The vertical singlet–triplet gap of SiO₂, by partitioning

SiO₂ is linear, in the order O–Si–O along z. It has O–Si = 1.52 Å. Ĥ is the Coulomb Hamiltonian of 12 electrons (18 more are frozen) in 10 orbitals: 5σg² 4σu² 2πu⁴ 1πg⁴ of Hartree–Fock (RHF) in cc-pVDZ, and the 4 virtual combinations closest to the STO-3G space. Its rounded integrals define a finite-basis problem, not the continuum one. Energies are in mEh, with totals counted from E(RHF) = −438.629 Eh. The Fock levels are 5σg −646 (74% on O), 4σu −559 (88% on O), 2πu −544 (73% on O), 1πg −499 (100% on O), 6σg 159 (57% on Si), 3πu 204 (74% on Si) and 5σu 866 (66% on Si). Percentages are uncertified weights of orbitals on sets of like atoms and, below, of vectors in excitations i → a of the RHF determinant (only the largest are listed). The active orbitals are then relaxed to minimize the mean energy of the two states below (CASSCF), and keep their names.

Bound G = E(triplet) − E(singlet) between the lowest states of each spin in these orbitals (labels in D₂h), from growing sets of perturbatively selected configurations. Bounds are rounded outwards. Widths are taken from the printed bounds; other table entries, intermediate steps and diagnostics use unrounded values.

As an exception, the bounds on G come from the printed bounds on the two energies. The Ritz bound U is rounded up.

Each set starts from the heaviest configuration in its spin's lowest state, as found by an untimed diagonalization. The kept configurations give a Ritz bound U, with residual r. Replacing Ĥ's block among the others by anything smaller gives a lower bound, as a small Schur complement. Two choices are a flat floor q, and a scaled diagonal U + κ(D − U), with D each configuration's mean energy. The best q and κ are found from that whole block, and proved by Cholesky factorizations. For small r, the scaled bound is usually about U − e₂/κ, where e₂ = Σr²/(D − U) is the second-order correction.

The singlet (1844 ¹Ag states) starts from RHF's occupations. Its largest second-order terms are 43.8 (1πg² → 3πu²), 39.7 (4σu 1πg → 6σg 3πu) and 28.1 (2πu² → 3πu²). With a residual norm of 444.61 and q = 188, the flat bound is 103.16 − √(84.84² + 444.61²) ≈ −349.5.
kept | ms | U | ‖r‖ | q | flat bound | e₂ | κ | scaled bound | state that limits κ
1 | 3400 | 18.4 | 445 | 188 | −349.5 | 185 | 0.27 | −297.7 | 26% 1πg² → 6σg²
7 | 3300 | −24.5 | 379 | 196 | −364.4 | 117 | 0.32 | −268.1 | 33% 1πg² → 6σg²
30 | 3300 | −98.6 | 239 | 218 | −360.2 | 30.3 | 0.42 | −209.6 | 49% 1πg² → 6σg²
117 | 2900 | −116.7 | 134 | 339 | −363.3 | 7.28 | 0.53 | −134.3 | 55% 1πg² → 6σg²
324 | 2600 | −122.5 | 56.8 | 411 | −505.1 | 1.07 | 0.56 | −124.9 | 31% 2πu² 1πg² → 6σg² 3πu²
833 | 5500 | −123.47 | 16.9 | 1087 | −123.83 | 0.0815 | 0.68 | −123.62 | 63% 5σg 4σu 2πu 1πg → 6σg² 3πu²
With 324 kept, the scaled bound is 1.3 under the uncertified −123.555, and the flat one 380.

The triplet (2610 ³B₂g states) starts from 1πg → 6σg. Its largest second-order terms are 112 (2πu 1πg → 6σg 3πu), 27.6 (2πu² 1πg → 6σg 3πu²) and 23.8 (4σu 2πu → 6σg²). With a residual norm of 491.59 and q = 258, the flat bound is 225.72 − √(32.28² + 491.59²) ≈ −267.0.
kept | ms | U | ‖r‖ | q | flat bound | e₂ | κ | scaled bound | state that limits κ
1 | 9000 | 193.5 | 492 | 258 | −267.0 | 277 | 0.15 | −224.0 | 30% 4σu → 3πu
7 | 9400 | 127.6 | 409 | 262 | −242.4 | 130 | 0.29 | −145.2 | 35% 4σu → 3πu
42 | 9900 | 63.6 | 258 | 269 | −337.2 | 39.0 | 0.40 | −102.0 | 66% 4σu → 3πu
141 | 7700 | 36.4 | 161 | 616 | −47.1 | 11.1 | 0.54 | 10.6 | 24% 4σu 2πu² → 6σg² 3πu
439 | 7100 | 29.6 | 92.3 | 688 | −147.3 | 2.92 | 0.55 | 23.4 | 28% 4σu 2πu² → 6σg² 3πu
1174 | 12000 | 26.97 | 23.6 | 1157 | 26.38 | 0.165 | 0.66 | 26.69 | 29% 4σu² 2πu 1πg → 6σg 3πu³
With 439 kept, the scaled bound is 3.4 under the uncertified 26.808, and the flat one 170. Ignoring the signs outside the kept 439, as Gershgorin's discs do, would cut κ from 0.55 to −0.71.

Factorizations show that no other symmetry of either spin in this space falls below its bound. Row by row, with the better lower bound, G lies in [−242.4, 491.2], [−120.7, 395.7], [−3.4, 273.2], [127.3, 170.7], [145.9, 154.5] and [150.16, 150.59]. The last is [4.086, 4.098] eV, with a width of 0.29% of the uncertified |G| = 150.4 mEh. In this space the singlet is lower, as row 4 is the first to show.

Varying O–Si, with new orbitals and about 45% kept:
O–Si | singlet | energy | triplet | energy | G
1.52 Å | ¹Ag, 87% RHF's occupations | [−123.62, −123.47] | ³B₂g, 85% 1πg → 6σg | [26.69, 26.97] | [150.16, 150.59]
1.80 Å | ¹Ag, 76% RHF's occupations | [−63.33, −62.53] | ³B₂g, 75% 1πg → 6σg | [4.7, 6.2] | [67.23, 69.53]
2.10 Å | ¹Ag, 52% RHF's occupations | [−509.2, 68.9] | ³B₂g, 52% 1πg → 6σg | [−366.7, 69.7] | [−435.6, 578.9]
2.40 Å | ¹Au, 20% 2πu 1πg → 6σg² | [−367.5, 154.8] | ³B₂g, 36% 2πu 1πg → 3πu 6σg | [−669.8, 127.6] | [−824.6, 495.1]